The transverse-field Ising model on an 11-site fragment of the body-centred cubic lattice, at Γ = 2

With Pauli matrices on 11 sites, H = C − Γ Σ Xᵢ and C = Σ J ZᵢZⱼ over 16 bonds:
J = 1 on 1–3, 1–4, 2–4, 3–5, 3–6, 3–7, 4–6, 4–7, 5–8, 6–8, 6–9, 7–8, 7–9, 8–10, 9–10, 9–11
Bound the lowest energy E₀.

Bounds are rounded outwards (lower ones down, upper ones up), and the values g(b) are rounded down before they are summed. Errors come from the printed bounds.

C is least, −16, in 2 configurations, such as {3,4,8,9} down. So −16 − 11×2 = −38 ≤ E₀ ≤ −22, the energy with every X = 1. Give each site half of its bonds' energy, of size at most ½Σ|J|. Xᵢ anticommutes with that, so E₀ ≥ −2×√(2² + 0.5²) − 3×√(2² + 1²) − 6×√(2² + 2²) ≥ −27.802.

No off-diagonal element is positive, so E₀ ≥ min Hψ/ψ over configurations, for any ψ > 0 (Barta). Take ψ = r^(C/2) with r = 0.799. If flipping site i raises C by 2bᵢ, then Hψ/ψ = Σ g(bᵢ) with g(b) = −b/2 − 2×0.799ᵇ, which is at least −2.816 at b = 4, −2.277 at 2, −2.098 at 1, −2 at 0, −2.004 at −1, −2.133 at −2, −2.908 at −4. The worst configuration at each value of C:
C | configurations | down spins of the worst | Hψ/ψ
−16 | 2 | {3,4,8,9} | 6g(4) + 3g(2) + 2g(1) ≥ −27.923
−14 | 4 | {2,3,4,8,9} | 5g(4) + 4g(2) + g(1) + g(−1) ≥ −27.29
−12 | 8 | {1,3,4,8,9} | 4g(4) + 4g(2) + 2g(1) + g(−2) ≥ −26.701
−10 | 20 | {1,2,5,6,7} | 4g(4) + 3g(2) + g(1) + g(0) + g(−1) + g(−2) ≥ −26.33
−8 | 48 | {3,4,8} | 3g(4) + 4g(2) + g(1) + g(0) + g(−1) + g(−4) ≥ −26.566
−6 | 108 | {2,3,4,8} | 2g(4) + 5g(2) + g(0) + 2g(−1) + g(−4) ≥ −25.933
−4 | 216 | {1,3,4,8} | g(4) + 5g(2) + g(1) + g(0) + g(−1) + g(−2) + g(−4) ≥ −25.344
−2 | 380 | {2,8,9} | 2g(4) + g(2) + 2g(1) + 3g(0) + 2g(−2) + g(−4) ≥ −25.279
0 | 476 | {3,4} | 2g(4) + g(2) + g(1) + 3g(0) + g(−1) + g(−2) + 2g(−4) ≥ −25.96
2 | 380 | {2,3,4} | g(4) + 2g(2) + 3g(0) + 2g(−1) + g(−2) + 2g(−4) ≥ −25.327
4 | 216 | {1,3,4,6,7,8,9} | 2g(2) + 2g(1) + 2g(0) + 3g(−2) + 2g(−4) ≥ −24.965
6 | 108 | {1,2,5} | 2g(2) + g(1) + 2g(0) + g(−1) + 2g(−2) + 3g(−4) ≥ −25.646
8 | 48 | {4} | g(4) + g(1) + g(0) + g(−1) + 4g(−2) + 3g(−4) ≥ −26.174
10 | 20 | {1,2} | g(2) + g(1) + g(0) + g(−1) + 3g(−2) + 4g(−4) ≥ −26.41
12 | 8 | {1,3…10} | 2g(1) + 5g(−2) + 4g(−4) ≥ −26.493
14 | 4 | {2} | g(1) + g(−1) + 4g(−2) + 5g(−4) ≥ −27.174
16 | 2 | {} | 2g(−1) + 3g(−2) + 6g(−4) ≥ −27.855
So Barta's bound is E₀ ≥ −27.923.

The eigenvector certifies −24.88502 ≤ E₀ ≤ −24.88501. It has mean X ≈ 0.78, and weight ≈ 0.12 on the 2 minima of C. Optimized Barta and Rayleigh bounds, with sizes counted after symmetry, and errors from that upper end relative to the 2.88501 that it gains below −22:
  log ψ ∝ C (1 parameter): −27.905 (105%) and −24.607 (9.6%)
  a weight per bond (6 parameters): −27.638 (95.4%) and −24.630 (8.8%)
  + ZᵢZⱼ at distance 2 (16 parameters, 0.2 s): −25.789 (31%) and −24.835 (1.7%)
  + all ZᵢZⱼ (26 parameters, 0.1 s): −25.431 (19%) and −24.856 (1.0%)
  + any function of each bᵢ (32 parameters, 0.2 s): −25.146 (9.0%) and −24.8757 (0.32%)
Minimizing ⟨H⟩ subject only to ⟨O†O⟩ ≥ 0 needs no enumeration. It gives −25.294 (14%; 84 moments) with O spanned by 1 and single Paulis, −25.294 (14%; 161 moments) with bond ZZ too and −24.931 (1.6%; 874 moments, 0.7 s) with all bond strings.

The two simple lower bounds at other fields, each retuned:
Γ | anticommutation ≥ | r | Barta ≥ | E₀ ≤
0.25 | −16.31 | 0.481 | −16.50 | −16.15
1 | −19.90 | 0.688 | −20.15 | −18.35
3 | −37.21 | 0.8538 | −37.25 | −34.55
10 | −111.37 | 0.9515 | −111.38 | −110.40